A strict-correlation bound on the ground state of five electrons hopping on 5 sites in a row

A finite lattice model has five spin-½ electrons, at most two per site. The sites are at A 0, B 1, C 2, D 3, E 4. The Coulomb pair energy 60/r is rounded to w = 60, 30, 20, 15 at distances r = 1, 2, 3, 4. A pair on one site has w = 90. An attraction −w to each of A, B and D (−90 on the site itself) gives the rounded site energies v = A −170, B −180, C −150, D −140, E −95. With n_i counting the particles on site i, the Hamiltonian is Ĥ = T + Σ v_i n_i + W, where W is the total repulsion and T hops with amplitude −t = −20 along the bonds AB, BC, CD, DE. E₀ is its lowest eigenvalue.

Bounds are rounded outwards (lower ones down, upper ones up). Gaps come from the printed numbers.

The pair energies are
   A  B  C  D  E
A 90 60 30 20 15
B    90 60 30 20
C       90 60 30
D          90 60
E             90

Upper bounds. Without hopping, the best configuration (list of occupied sites) is AABDE, with repulsion 90 + 60 + 20 + 15 + 60 + 20 + 15 + 30 + 20 + 60 = 390 and site energy −755, so E₀ ≤ −365. A trial vector from diagonalizing 100 states of least |S_z| gives E₀ ≤ −444.01, with ⟨n⟩ = A 1.53, B 1.01, C 0.65, D 1.04, E 0.77. Gaps are relative to the 79.01 that hopping gains.

Lower bounds. For any potential u, Ĥ = (T + Σ (v_i + u_i) n_i) + (W − Σ u_i n_i). The first part describes free fermions, and is at least the sum of its lowest filled levels, which are rounded down here. The second is classical, and is at least its minimum over the 51 configurations.
1. Take u = 0. The filled levels sum to −2·201.61 − 2·168.65 − 152.20 = −892.72. The classical minimum is 360, at AACEE. So E₀ ≥ −532.72 (gap 112%).
2. Take u = −v, which leaves bare hopping. The filled levels sum to −2·34.65 − 2·20.00 + 0.00 = −109.30. The classical minimum is 390 − 755 = −365, at AABDE. So E₀ ≥ −474.30 (gap 38%).
3. Take the mean field of the trial occupations, Σ_{j≠i} w_ij ⟨n_j⟩ + 45⟨n_i⟩, rounded and shifted: u = (21, 63, 61, 33, 0). The filled levels sum to −2·159.95 − 2·131.02 − 113.55 = −695.49. The classical minimum is 385 − 178 = 207, at ABCDE. So E₀ ≥ −488.49 (gap 56%).
4. Maximize over u, which is Kohn–Sham theory with the strictly correlated functional, and round: u = (69, 84, 64, 47, 0). The filled levels sum to −2·127.71 − 2·116.16 − 94.08 = −581.82. The classical minimum is 390 − 269 = 121, at AABDE (tied with AACDE, ABBDE and ABCDE). So E₀ ≥ −460.82 (gap 21%).

Before u is rounded, mixtures of the free ground states and of the classical minima share one density, A 1.21, B 0.99, C 0.80, D 1.00, E 1.00 (uncertified). The determinant of the filled levels is itself a trial state, with energy at most −428.4. The gap of 16.81 has two sources: the trial vector lies 6.71 above step 4's sum of levels and 10.10 above its classical minimum. Eight of the vector's likeliest configurations are
configuration | repulsion W | Σu | W − Σu above its minimum | probability
AABDE | 390 | 269 | 0 | 0.130
ABCDE | 385 | 264 | 0 | 0.128
AACDE | 370 | 249 | 0 | 0.116
ABBDE | 405 | 284 | 0 | 0.114
AABDD | 440 | 316 | 3 | 0.082
ABBDD | 460 | 331 | 8 | 0.061
AABCE | 410 | 286 | 3 | 0.047
AABCD | 460 | 333 | 6 | 0.040

Changing the hopping, with u optimized anew and each gap relative to that hopping's gain:
t | E₀ ≥, with u = 0 | E₀ ≥, best u | E₀ ≤ | gap
1 | −490.2 | −367.40 | −365.78 | 208%
3 | −491.2 | −374.21 | −370.45 | 69%
10 | −501.4 | −407.62 | −397.21 | 32%
20 | −532.8 | −460.82 | −444.01 | 21%
30 | −575.2 | −514.94 | −494.07 | 16%
100 | −933.4 | −896.72 | −864.63 | 6.4%